Three spinless fermions in a tilted quartic well, in one dimension

Three spinless fermions (ħ = m = 1) move in the continuum on the whole line, in the potential v(x) = 0.02x⁴ − 0.04x² + 0.2x. They have the Rydberg-dressed repulsion w(r) = 2/[1 + r⁶]. E is the lowest level, and E′ the second level.

Bounds, including those on v and orbital energies, are rounded outwards (lower ones down, upper ones up); a tiny safety margin can shift even round values. Gaps come from the printed numbers.

Cutting the line at ±6 with Neumann conditions can only lower E, and v ≥ 23.279 outside. With one, two or three particles out there, their repulsion dropped and the rest bounded as below, the energy is at least 0.702 + 23.279 = 23.981, 0.026 + 2 × 23.279 = 46.584 or 3 × 23.279 = 69.837. So a lower bound for |x| < 6 holds on the whole line, up to 23.981.

Inside the cuts, orbitals 1 to 5 have energies of at least 0.026, 0.534, 1.113, 1.795, 2.552. Dropping w gives E ≥ 0.026 + 0.534 + 1.113 = 1.673.

A preliminary trial state gives E ≤ 2.25. Bazley's inequality w ≥ P[P(w + c)⁻¹P]⁻¹P − c holds for any projection P and shift c > 0. If P keeps the orbital products with energy under the cutoff 2.25 + 3c, all others stay at or above 2.25, and a finite matrix gives the bound. Projected singly, the pairs in the orbitals (1,2,3), even or odd under exchange, would trade means for harmonic means:
pair | number | ⟨w⟩ | 1/⟨1/(w + 0.2)⟩ − 0.2
(1,2) odd | 1 | 0.615 − 0.408 ≈ 0.207 | 0.061
(1,3) odd | 1 | 0.560 − 0.291 ≈ 0.269 | 0.078
(2,3) odd | 1 | 0.616 − 0.351 ≈ 0.265 | 0.064
First order is about 1.673 + 0.207 + 0.269 + 0.265 ≈ 2.414. The cutoff 2.85 keeps two states and gives 1.916. The best trial state's main configurations in the first eight orbitals have these uncertified weights.
orbitals | energy | in that matrix's lowest state | in the best trial state
(1,2,3) | 0.026 + 0.534 + 1.113 = 1.673 | 0.9972 | 0.9214
(1,3,4) | 0.026 + 1.113 + 1.795 = 2.934 | left out | 0.0380
(1,2,5) | 0.026 + 0.534 + 2.552 = 3.112 | left out | 0.0127
(1,2,4) | 0.026 + 0.534 + 1.795 = 2.355 | 0.0028 | 0.0114
(2,3,4) | 0.534 + 1.113 + 1.795 = 3.442 | left out | 0.0042
(3,4,5) | 1.113 + 1.795 + 2.552 = 5.460 | left out | 0.0027
(1,4,5) | 0.026 + 1.795 + 2.552 = 4.373 | left out | 0.0017
all others | – | under 0.0005 | 0.0079

Rayleigh–Ritz with walls at ±6 gives upper bounds, and gaps are relative to w's effect, 0.574.
c | cutoff | Neumann states | lower | upper | gap | time
0.2 | 2.85 | 2 | 1.91 | 2.41 | 87% | 30 ms
0.7 | 4.35 | 8 | 2.11 | 2.30 | 33% | 30 ms
1.5 | 6.75 | 26 | 2.213 | 2.265 | 9.1% | 30 ms
3 | 11.25 | 92 | 2.2427 | 2.2479 | 0.91% | 40 ms
5 | 17.25 | 256 | 2.2455 | 2.2469 | 0.24% | 70 ms
10 | 32.25 | 1112 | 2.24635 | 2.24670 | 0.061% | 0.63 s
At the fixed cutoff 17.25, c = 0.25 gives 2.2400, c = 2.5 gives 2.2447, c = 5 gives 2.2455 and c = 5.5 gives only the omitted states' 17.25 − 3 × 5.5 = 0.75. Altogether 2.24635 ≤ E ≤ 2.24670.

The same method encloses the other states.
state | bound without w (inside the cuts) | main orbitals and weight | lower | upper | minus E
second level | 2.355 | (1,2,4), 89% | 3.00236 | 3.00276 | [0.75566, 0.75641]
third level | 2.934 | (1,3,4), 84% | 3.64560 | 3.64607 | [1.39890, 1.39972]

Other repulsions give:
w | E | E′ − E
0.2/[1 + r⁶] | [1.74597, 1.74600] | [0.69075, 0.69081]
0.5/[1 + r⁶] | [1.84649, 1.84658] | [0.70318, 0.70337]
1/[1 + r⁶] | [1.99690, 1.99720] | [0.72229, 0.72293]
3/[1 + r⁶] | [2.4433, 2.4450] | [0.7814, 0.7851]